Ground state of 5 logarithmic charges on the interval (−1, 1) beside 3 fixed charges

5 classical unit charges move on the interval (−1, 1), with the pair energy −ln|x − x′|. Each also has the energy U(x) = −2 ln|x + 1| − (1/2) ln|x| − 3 ln|x − 1|, from a charge 2 fixed at −1, a charge 1/2 fixed at 0 and a charge 3 fixed at 1. Find the lowest energy E₀, and how many charges lie on each side of 0.

Bounds, including the cost of any other n, are rounded outwards (lower ones down, upper ones up). Gaps come from the printed bounds.

With the order fixed, and the number n of charges left of 0, every term is convex, so the energy lies above its tangent plane and a stationary point is that sector's minimum. Following Stieltjes, let y = Π(x − x_i). The force on x_i from the other mobile charges is y″/(2y′), and must equal U′ = −2/(x + 1) − (1/2)/x − 3/(x − 1). So (x³ − x)y″ + (11x² + 2x − 1)y′ vanishes at all 5 zeros of y, and is a multiple of y. The leading power fixes the factor as 75x + λ, with λ still free.

Moving 75xy to the left leaves a tridiagonal eigenvalue problem for λ:
1 ↦ −75x
x ↦ −64x² + 2x − 1
x² ↦ −51x³ + 4x² − 4x
x³ ↦ −36x⁴ + 6x³ − 9x²
x⁴ ↦ −19x⁵ + 8x⁴ − 16x³
x⁵ ↦ 10x⁵ − 25x⁴
The leading minors of λ minus this matrix, by the three-term recursion, are
λ
λ² − 2λ − 75
λ³ − 6λ² − 323λ + 300
λ⁴ − 12λ³ − 746λ² + 3156λ + 32625
λ⁵ − 20λ⁴ − 1226λ³ + 12580λ² + 193425λ − 433800
λ⁶ − 30λ⁵ − 1501λ⁴ + 30540λ³ + 421975λ² − 3867150λ − 11158875

The last has 6 real roots. Each gives a y with a different n, as isolating its zeros in interval arithmetic shows, so every sector is covered. Σx and E use the unrounded zeros.
λ | Σx | zeros | n | E, at least
−31.449 | −2.182 | −0.843, −0.652, −0.43, −0.211, −0.046 | 5 | 15.7506
−14.74 | −1.302 | −0.818, −0.596, −0.337, −0.093, 0.542 | 4 | 11.9305
−2.384 | −0.652 | −0.792, −0.537, −0.232, 0.292, 0.618 | 3 | 10.687874
9.098 | −0.047 | −0.761, −0.457, 0.117, 0.387, 0.665 | 2 | 11.3922
24.892 | 0.784 | −0.692, 0.054, 0.237, 0.473, 0.712 | 1 | 14.4196
44.583 | 1.82 | 0.031, 0.153, 0.337, 0.546, 0.752 | 0 | 20.5650
Each sector attains its E, so 10.687874 ≤ E₀ ≤ 10.687875, with n = 3. Any other n costs at least 0.70 more. For n = 3, y ≈ x⁵ + 0.6518x⁴ − 0.5064x³ − 0.2877x² + 0.04251x + 0.01783.

Cluster bounds, for comparison. Averaging over all subsets of m charges, E is 20/(m(m − 1)) times the mean energy of a subset in the weaker field tU, with t = (m − 1)/4. The same equation gives a subset's minimum. The last column is the gap per pair, relative to the unit coupling.
m | t | best positions | minimum | factor | lower bound | gap
2 | 1/4 | −0.667, 0.486 | 0.46609 | 10 | 4.660 | 60%
3 | 1/2 | −0.751, −0.263, 0.528 | 2.47813 | 10/3 | 8.260 | 24%
4 | 3/4 | −0.759, −0.391, 0.228, 0.615 | 5.878198 | 5/3 | 9.796 | 8.9%